Temple and Schur bounds for Mn₄ as a centred triangle

Sites 1, 2, 4 are Mn²⁺ (s = 5/2); site 3 is Mn³⁺ (s = 2). H = Σ J Sᵢ·Sⱼ over 6 bonds (model values, cm⁻¹):
J = 6 on 1–2, 1–4
J = −5 on 3–4
J = 4 on 1–3
J = −4 on 2–3
J = 1 on 2–4
Bound E(S), the lowest energy of total spin S, and find the ground state's spin.

Bounds are rounded outwards (lower ones down, upper ones up), and the squared elements w and the terms of Schur's sum are rounded up. Errors and differences come from the printed numbers.

With S(…) summing spins, H is H₀ = S₂·S₄ − 5 S(2,4)·S₃ + 6 S₁·S(2,3,4) plus V = −2 S₁·S₃ + S₂·S₃. If S(2,4) and S(2,3,4) have spins a and b, H₀ has Kambe's levels ε = 3 a(a+1) − 5.5 b(b+1) + 3 S(S+1) − 20. Piece by piece,
  −2 S₁·S₃ ≥ −2×(5/2)×2 = −10
  S₂·S₃ ≥ −2×(5/2 + 1) = −7
So V ≥ −10 − 7 = −17.

By Weyl, a sector's nth level is at least its nth ε − 17; ρ is this bound for n = 2. Its first Kambe state has ⟨H⟩ = η ≥ E, where each bond of V adds J × projection factors × the dot product of the groups it joins. V's squared elements w to other states follow from 6j symbols, and only nonzero ones are listed. Temple gives E ≥ η − Σw/(ρ − η) if η < ρ. The Schur complement gives E ≥ L if L < ρ and Σ w/(ε − 17 − L) ≤ η − L.

S = 9/2, 20 multiplets: (a, b) = (5, 7) at ε = −163.75, (4, 6) at −116.75, (5, 6) at −86.75, (3, 5) at −74.75, …
  η = −163.75 − 2×(2/7)×(−20) + 1×(1/2)×10 = −4125/28, between −147.3215 and −147.3214, and ρ = −133.75.
  To (5, 6) at −86.75: w = 2²×3375/1274 < 10.6
  Temple: E ≥ −147.3215 − 10.6/13.5714 ≥ −148.103.
  Schur: L = −147.564 works, as 10.6/43.814 ≤ 0.242 ≤ 0.2425.

S = 7/2, 22 multiplets: (a, b) = (4, 6) at ε = −143.75, (5, 6) at −113.75, (3, 5) at −101.75, (4, 5) at −77.75, …
  η = −143.75 − 2×(1/3)×(−35/2) + 1×(1/2)×8 = −1537/12, between −128.0834 and −128.0833, and ρ = −130.75.
  To (5, 6) at −113.75: w = 7/2 = 3.5
  To (4, 5) at −77.75: w = 2²×455/198 < 9.192
  Temple fails, as η ≥ ρ.
  Schur: L = −131.769 works, as 3.5/1.019 + 9.192/37.019 ≤ 3.4348 + 0.2484 = 3.6832 ≤ 3.6856.

S = 11/2, 15 multiplets: (a, b) = (5, 7) at ε = −130.75, (4, 6) at −83.75, (5, 6) at −53.75, (3, 5) at −41.75, …
  η = −130.75 − 2×(2/7)×(−29/2) + 1×(1/2)×10 = −3289/28, between −117.4643 and −117.4642, and ρ = −100.75.
  To (5, 6) at −53.75: w = 2²×3200/637 < 20.1
  Temple: E ≥ −117.4643 − 20.1/16.7142 ≥ −118.667.
  Schur: L = −117.891 works, as 20.1/47.141 ≤ 0.4264 ≤ 0.4267.

S = 5/2, 21 multiplets: (a, b) = (3, 5) at ε = −122.75, (4, 5) at −98.75, (2, 4) at −85.75, (5, 5) at −68.75, …
  η = −122.75 − 2×(2/5)×(−15) + 1×(1/2)×6 = −107.75, and ρ = −115.75.
  To (4, 5) at −98.75: w < 6.667
  To (3, 4) at −67.75: w = 2²×11/6 < 7.334
  Temple fails, as η ≥ ρ.
  Schur: L = −116.53 works, as 6.667/0.78 + 7.334/31.78 ≤ 8.5475 + 0.2308 = 8.7783 ≤ 8.78.

Diagonalization certifies −147.478512 ≤ E(9/2) ≤ −147.478511. Errors from that upper end, relative to η − E ≈ −147.3214 + 147.478511 = 0.157111, with Schur and Ritz keeping the lowest Kambe states exactly:
  Weyl: ≥ −180.75 (21177%)
  Temple: ≥ −148.103 (397%)
  1 state: ≥ −147.564 (54%), ≤ −147.3214 (100%)
  2 states: ≥ −147.564 (54%), ≤ −147.3214 (100%)
  3 states: ≥ −147.478603 (0.059%), ≤ −147.47790 (0.39%)
  5 states: ≥ −147.478604 (0.059%), ≤ −147.47790 (0.39%)
  9 states: ≥ −147.478512 (<0.01%), ≤ −147.478510 (<0.01%)
Schur's bound holds at every size, but need not rise with it.
With the true second level, about −104.54, in place of ρ, Temple's formula would give −147.3214 − 10.6/42.7814 ≈ −147.569, an error of 58%.

For other spins Weyl gives E(3/2) ≥ −117.75 from (2, 4), E(13/2) ≥ −108.75 from (5, 7), E(1/2) ≥ −94.75 from (1, 3), and no less for the rest. So S = 9/2 is lowest, by between −131.769 + 147.478511 = 15.709511 and −128.0833 + 147.478512 = 19.395212 cm⁻¹.